Building a superpotential for the Gaussian-screened Coulomb potential, one function at a time

In the continuum in three dimensions, H = −½∇² + V(r) in atomic units, with V(r) = −e^(−0.02r²)/r. Bound the lowest level E with ℓ = 0 and with ℓ = 1 by factorizing H. Errors are relative to the binding energy.

Bounds are rounded outwards (lower ones down, upper ones up). Errors come from the printed numbers, unless stated otherwise.

For ℓ = 0 and any φ(r), let A = d/dr − 1/r + φ. On reduced radial functions H = ½A†A + L, where L = V + ½(φ′ + 2φ/r − φ²), so E ≥ inf L (Barta), as A†A ≥ 0. If the solution of Au = 0 has a finite norm and energy, it gives the upper bound ⟨L⟩. Maximizing inf L is a convex problem. Of 27 candidate terms, each step adds the one that does best and can be rounded and proved in interval arithmetic, with near ties going to the shorter formula. A few of the others, picked by rank, are compared with it, using unrounded and uncertified optima. The tables give each step's bounds, L at a few radii, and the time to round and prove the lower bound. Errors are measured from the middle of the node count's interval.

1. Alone, a constant leaves an error of 6.0%. Using 1/(5 + r) instead would make it 3.4 times as large, and using e^(−0.2r) instead would make it 3.9 times as large. With φ = 1, L = 1/r − 0.5 − e^(−0.02r²)/r ≥ −0.5, tightest at r = 0 and ∞. Here u = r exp(−r).
2. Adding 1/(5 + r) removes 57% of the error. That gain would be 97% as large with e^(−0.2r), 29% with 1/r and under 1% with r e^(−r). With φ = 0.98 + 0.2/(5 + r), L = 0.98/r − 0.4802 − e^(−0.02r²)/r + 0.2/(r(5 + r)) − 0.196/(5 + r) − 0.12/(5 + r)² ≥ −0.484, tightest at r ≈ 0.85. Here u = r (5 + r)^(−0.2) exp(−0.98r).
3. Adding r/(25 + r²) removes 95% of the error. That gain would be 99% as large with r e^(−0.04r²), 79% with e^(−0.5r) and under 1% with 1/r. With φ = 0.97 + 0.152/(5 + r) + 0.58r/(25 + r²), L = 0.97/r − 0.47045 − e^(−0.02r²)/r + 0.152/(r(5 + r)) − 0.14744/(5 + r) + 0.87/(25 + r²) − 0.5626r/(25 + r²) − 0.087552/(5 + r)² − 0.08816r/((5 + r)(25 + r²)) − 0.7482r²/(25 + r²)² ≥ −0.47236, tightest at r ≈ 1.7.

A validated node count gives −0.47180341 < E < −0.47180340.
step | lower | error | upper | error | L(0.2) | L(0.65) | L(1.3) | L(2.3) | L(4) | time
1 | −0.5 | 6.0% | −0.47140 | 0.086% | −0.496 | −0.487 | −0.474 | −0.456 | −0.432 | 8 ms
2 | −0.484 | 2.6% | −0.47157 | 0.049% | −0.426 | −0.482 | −0.480 | −0.462 | −0.434 | 50 ms
3 | −0.47236 | 0.12% | −0.4717980 | 0.0011% | −0.47182 | −0.47216 | −0.47227 | −0.47186 | −0.46447 | 0.1 s

Refitting without one term multiplies the final unrounded error by 7.3 (a constant), 54 (1/(5 + r)) and 22 (r/(25 + r²)). At step 3 the dual optimum (uncertified), the lowest-energy distribution that these terms can't rule out, puts probabilities 0.172 and 0.828 at r ≈ 0.335 and 1.63. Its ⟨r⟩ ≈ 1.41 and ⟨V⟩ ≈ −0.994 compare with the true 1.45 and −0.997.

For ℓ = 1, L = V + ½(φ′ + 4φ/r − φ²).

1. Alone, 1/(20 + r) leaves an error of 31%. Using e^(−0.05r) instead would make it 1.1 times as large, and using 1/√r instead would make it 3.2 times as large. With φ = 14/(20 + r), L = −e^(−0.02r²)/r + 28/(r(20 + r)) − 105/(20 + r)² ≥ −0.0734, tightest at r ≈ 3.5. Here u = r² (20 + r)⁻¹⁴.
2. Adding e^(−0.2r) removes 86% of the error. That gain would be 89% as large with r/√(25 + r²). With φ = 17.54/(20 + r) − 0.37e^(−0.2r), L = −e^(−0.02r²)/r − 0.74e^(−0.2r)/r + 0.037e^(−0.2r) − 0.06845e^(−0.4r) + 35.08/(r(20 + r)) + 6.4898e^(−0.2r)/(20 + r) − 162.5958/(20 + r)² ≥ −0.0583, tightest at r ≈ 3.0 and 15. Here u = r² (20 + r)^(−17.54) exp(−1.85e^(−0.2r)).
3. Adding r e^(−r) removes 49% of the error. That gain would be 93% as large with r/√(1 + r²). With φ = 17.35/(20 + r) − 0.336e^(−0.2r) − 0.064r e^(−r), φ′ = −17.35/(20 + r)² + 0.0672e^(−0.2r) + 0.064(r − 1)e^(−r) and L ≥ −0.0571, tightest at r ≈ 3.8 and 15.

A validated node count gives −0.05583894 < E < −0.05583893.
step | lower | error | upper | error | L(1) | L(2.5) | L(4.1) | L(6.4) | L(10) | time
1 | −0.0734 | 31% | −0.0543 | 2.8% | 0.1150 | −0.0626 | −0.0717 | −0.0538 | −0.0369 | 20 ms
2 | −0.0583 | 4.4% | −0.055821 | 0.032% | −0.0469 | −0.0579 | −0.0571 | −0.0533 | −0.0542 | 70 ms
3 | −0.0571 | 2.3% | −0.0558306 | 0.015% | −0.0564 | −0.0560 | −0.0570 | −0.0543 | −0.0540 | 0.1 s

At step 2 the dual optimum (uncertified), the lowest-energy distribution that these terms can't rule out, puts probabilities 0.7154 and 0.2846 at r ≈ 2.966 and 15.23. Its ⟨r⟩ ≈ 6.46 and ⟨V⟩ ≈ −0.202 compare with the true 4.44 and −0.214.

These factorizations alone put the excitation energy between 0.4146 and 0.4166.